A one-dimensional mixture of two Bose gases and one Fermi gas with contact repulsion

Spinless particles fill an infinite line, with ħ = 1, total density 1 and pair potentials λc δ(x − x′). We bound the ground-state energy per particle, E, at λ = 0.02, 0.1, 0.5 and 5.

Species | Density | Mass | c with A | c with B | c with C
A (boson) | 0.1 | 1 | 6 | 2 | 2
B (boson) | 0.4 | 1.25 | 2 | 5 | 1
C (fermion) | 0.5 | 1 | 2 | 1 | –

Bounds on E and e(γ) are rounded outwards (lower ones down, upper ones up). Gaps come from the printed numbers.

A Lieb–Liniger gas of density n, inverse mass μ and coupling g has the energy density μn³e(γ)/2, with γ = g/(μn). Here e rises from γ at weak coupling to π²/3, and is enclosed from its integral equation, at the unrounded γ. The lowest state of any symmetry is bosonic, so this is a lower bound for any set of species that share μ and g. Split H into such pieces, where the μ's of those that hold a species add to at most its 1/mass, and the g's of those that hold a pair to at most its λc. The pieces' energies add to a lower bound. Like fermions never meet, so their coupling counts as ∞.

λ | Piece | n | μ | g | γ | e(γ) ≥ | Energy
0.02 | ABC | 1 | 0.0086 | 0.02 | 2.33 | 1.1580 | 0.00498
0.02 | AB | 0.5 | 0.23 | 0.02 | 0.174 | 0.14508 | 0.00209
0.02 | AC | 0.6 | 0.0024 | 0.02 | 13.9 | 2.5264 | 0.00065
0.02 | A | 0.1 | 0.759 | 0.06 | 0.791 | 0.53207 | 0.00020
0.02 | B | 0.4 | 0.5614 | 0.06 | 0.267 | 0.21317 | 0.00383
0.02 | C | 0.5 | 0.989 | ∞ | ∞ | 3.2898 | 0.20335
So E ≥ 0.2151.
0.1 | ABC | 1 | 0.043 | 0.1 | 2.33 | 1.1580 | 0.02490
0.1 | AB | 0.5 | 0.22 | 0.1 | 0.909 | 0.59382 | 0.00817
0.1 | AC | 0.6 | 0.012 | 0.1 | 13.9 | 2.5264 | 0.00327
0.1 | A | 0.1 | 0.725 | 0.3 | 4.14 | 1.6123 | 0.00058
0.1 | B | 0.4 | 0.537 | 0.3 | 1.40 | 0.81937 | 0.01408
0.1 | C | 0.5 | 0.945 | ∞ | ∞ | 3.2898 | 0.19430
So E ≥ 0.2453.
0.5 | ABC | 1 | 0.19 | 0.5 | 2.63 | 1.250 | 0.1188
0.5 | AB | 0.5 | 0.23 | 0.5 | 4.35 | 1.653 | 0.0238
0.5 | AC | 0.6 | 0.06 | 0.5 | 13.9 | 2.526 | 0.0164
0.5 | A | 0.1 | 0.52 | 1.5 | 28.8 | 2.879 | 0.0007
0.5 | B | 0.4 | 0.38 | 1.5 | 9.87 | 2.301 | 0.0280
0.5 | C | 0.5 | 0.75 | ∞ | ∞ | 3.289 | 0.1542
So E ≥ 0.341.
5 | ABC | 1 | 0.8 | 5 | 6.25 | 1.951 | 0.780
5 | AC | 0.6 | 0.2 | 5 | 41.7 | 2.996 | 0.065
So E ≥ 0.84. Unused coupling: AA 20, AB 5, BB 20.

From above, a group of species shares one Lieb–Liniger wavefunction, with μ averaged over its particles and g over its pairs. Groups that overlap are independent, and add the mean field λc n n′ for each two of their species. Separate domains divide the line; n is then the density inside one, and its energy is weighted by its share.

λ | Group | Domain (share) | n | μ | g | γ | e(γ) ≤ | Energy
0.02 | A | 1 (1) | 0.1 | 1 | 0.12 | 1.20 | 0.7334 | 0.00037
0.02 | B | 1 (1) | 0.4 | 0.8 | 0.1 | 0.313 | 0.2447 | 0.00626
0.02 | C | 1 (1) | 0.5 | 1 | ∞ | ∞ | 3.290 | 0.20563
Mean field adds 0.00760, so E ≤ 0.2199.
0.1 | A | 1 (1) | 0.1 | 1 | 0.6 | 6.00 | 1.9186 | 0.00096
0.1 | B | 1 (1) | 0.4 | 0.8 | 0.5 | 1.56 | 0.88754 | 0.02272
0.1 | C | 1 (1) | 0.5 | 1 | ∞ | ∞ | 3.2899 | 0.20562
Mean field adds 0.03800, so E ≤ 0.2673.
0.5 | AB | 1 (1) | 0.5 | 0.84 | 2.04 | 4.86 | 1.745 | 0.0916
0.5 | C | 1 (1) | 0.5 | 1 | ∞ | ∞ | 3.290 | 0.2056
Mean field adds 0.1500, so E ≤ 0.448.
5 | AB | 1 (0.46) | 25/23 | 0.84 | 20.4 | 22.3 | 2.776 | 0.689
5 | C | 2 (0.54) | 25/27 | 1 | ∞ | ∞ | 3.290 | 0.705
So E ≤ 1.40.

Method | λ = 0.02 | λ = 0.1 | λ = 0.5 | λ = 5
E ≥, pieces of one species (0.02 s per λ) | 0.2122 | 0.2292 | 0.261 | 0.28
E ≥, pieces of up to two species (0.05 s) | 0.2148 | 0.2437 | 0.329 | 0.66
E ≥, pieces of up to three species (0.06 s) | 0.2151 | 0.2453 | 0.341 | 0.84
E ≤, all independent | 0.2199 | 0.2673 | 0.452 | 2.19
E ≤, one group | 1.5134 | 1.5134 | 1.514 | 1.52
E ≤, all apart | 0.3637 | 0.5691 | 0.958 | 1.42
E ≤, best grouping | 0.2199 | 0.2673 | 0.448 | 1.40
best gap/upper bound | 2.2% | 8.2% | 24% | 40%